How low can the lattice energy of rigid-ion SrMnF₄ be, over all crystal structures?

Ions are modelled as classical hard spheres with central point charges: Sr²⁺ of radius 1.2 Å, Mn²⁺ of radius 0.85 Å and F⁻ of radius 1.35 Å. Two ions that don't overlap have the energy Z_i Z_j/r, with r in Å, so the unit is e²/(4πε₀ Å), about 14.4 eV. The radii only define a model, which needn't reproduce a real compound. Bound E₀, the infimum of the Ewald energy per formula unit over all periodic arrangements with the composition SrMnF₄, at any density and with any cell.

Bounds are rounded outwards (lower ones down, upper ones up), and the separate crystals' energies up. Gaps come from the printed bounds, as does the final percentage saved, which is rounded up.

Onsager spreads each charge over its ion's surface. By Newton's theorem no pair energy changes, and the total with the self-energies Z²/(2R) is a nonnegative field energy. So E₀ ≥ −(4/1.2 + 4/0.85 + 4/1.35)/2 ≈ −(3.3333 + 4.7059 + 2.963)/2 ≥ −5.51. Shells of like sign may overlap, since that only lowers their repulsion. So the cations' shells can grow by δ if the anions' shrink by δ. The best δ solves 4/(1.2 + δ)² + 4/(0.85 + δ)² = 4/(1.35 − δ)², and δ = 0.38 gives E₀ ≥ −(4/1.58 + 4/1.23 + 4/0.97)/2 ≈ −(2.5316 + 3.252 + 4.1237)/2 ≥ −4.954.

The contact distances are Sr–Sr 2.4, Sr–Mn 2.05, Sr–F 2.55, Mn–Mn 1.7, Mn–F 2.2, F–F 2.7, and the radius ratios are 0.89 and 0.63. Each structure type (or its antitype) below has its free parameters tuned within a range and is shrunk until ions touch. Only the nearest shells are listed.
type | F around Sr | F around Mn | touching, to 0.5% | volume (Å³) | E, at most
zircon (c/a = 0.98) | 4 at 2.55, 4 at 2.70 | 4 at 2.20, 8 at 4.26 | Sr–F, Mn–F | 125 | −3.912
TlAlF₄ (c/a = 1.61) | 8 at 3.39, 8 at 4.18 | 6 at 2.20, 18 at 4.90–4.92 | Mn–F, F–F | 138 | −3.644
The first is I4₁/amd (origin choice 1) with a = 7.989 and c/a = 0.98, Sr at (0, 0, 0), Mn at (0, 0, 1/2), F at (0, 0.183, 0.29). Separate crystals, SrF₂ (fluorite type, −1.9759) + MnF₂ (rutile type, −2.1866), give −4.162, which is lower.
The zircon type lies 1.042 above the better smearing bound. No shells overlap in it, so all of that is field energy.

More generally, replace each pair energy by a smooth h_ij(r) that is no larger beyond contact. If the matrix of Fourier transforms ĥ_ij(k) is positive semidefinite, the sum of h over all pairs and self-pairs is a sum of squares over k, so E₀ ≥ −[h_SrSr(0) + h_MnMn(0) + 4h_FF(0)]/2. A semidefinite program takes h_ij as a Gaussian-smoothed pair energy plus a polynomial in r² times a Gaussian, and interval arithmetic verifies it. Its dual is the relaxed optimum, a set of neighbour shells (uncertified, and counted only above 0.02 neighbours) that no crystal need have. Gaps are relative to the best lattice energy found.
method | F touching Sr | F touching Mn | h_SrSr(0), h_MnMn(0), h_FF(0) | lower bound | gap | seconds (per Gaussian width)
ionic radii | – | – | 3.333, 4.706, 0.741 | −5.51 | 32% | –
shifted radii | – | – | 2.532, 3.252, 1.031 | −4.954 | 19% | –
degree 3 | 10.9 | 11 | 2.1349, 2.6269, 1.0721 | −4.526 | 8.7% | 0.4
degree 7 | 9.02 | 10.7 | 2.106, 2.605, 1.027 | −4.410 | 6.0% | 0.8
degree 15 | 9.22 | 10.4 | 2.098, 2.589, 1.028 | −4.400 | 5.7% | 1.5
degree 23 | 9.22 | 10.4 | 2.098, 2.589, 1.028 | −4.400 | 5.7% | 2.7
So −4.400 ≤ E₀ ≤ −4.162.

nearest shells | relaxed optimum | zircon type
Sr around Sr | 2.14 at 4.04, 5.47 at 5.84 | 4 at 4.45, 8 at 6.87
Mn around Sr | 8.83 at 3.66, 0.98 at 5.68 | 2 at 3.91, 4 at 4.45
F around Sr | 9.22 at 2.55, 8.61 at 4.21 | 4 at 2.55, 4 at 2.70
Mn around Mn | 6.02 at 3.29, 13.2 at 5.27 | 4 at 4.45, 8 at 6.87
F around Mn | 10.4 at 2.20, 9.92 at 3.80 | 4 at 2.20, 8 at 4.26
F around F | 10.1 at 2.70, 18.1 at 4.23 | 1 at 2.80, 1 at 2.92
Without the hard cores between like charges, the bound falls to −4.436, and the optimum has F–F pairs at 2.57.

So forming SrMnF₄ from the separate crystals above can save at most 5.8% of their lattice energy.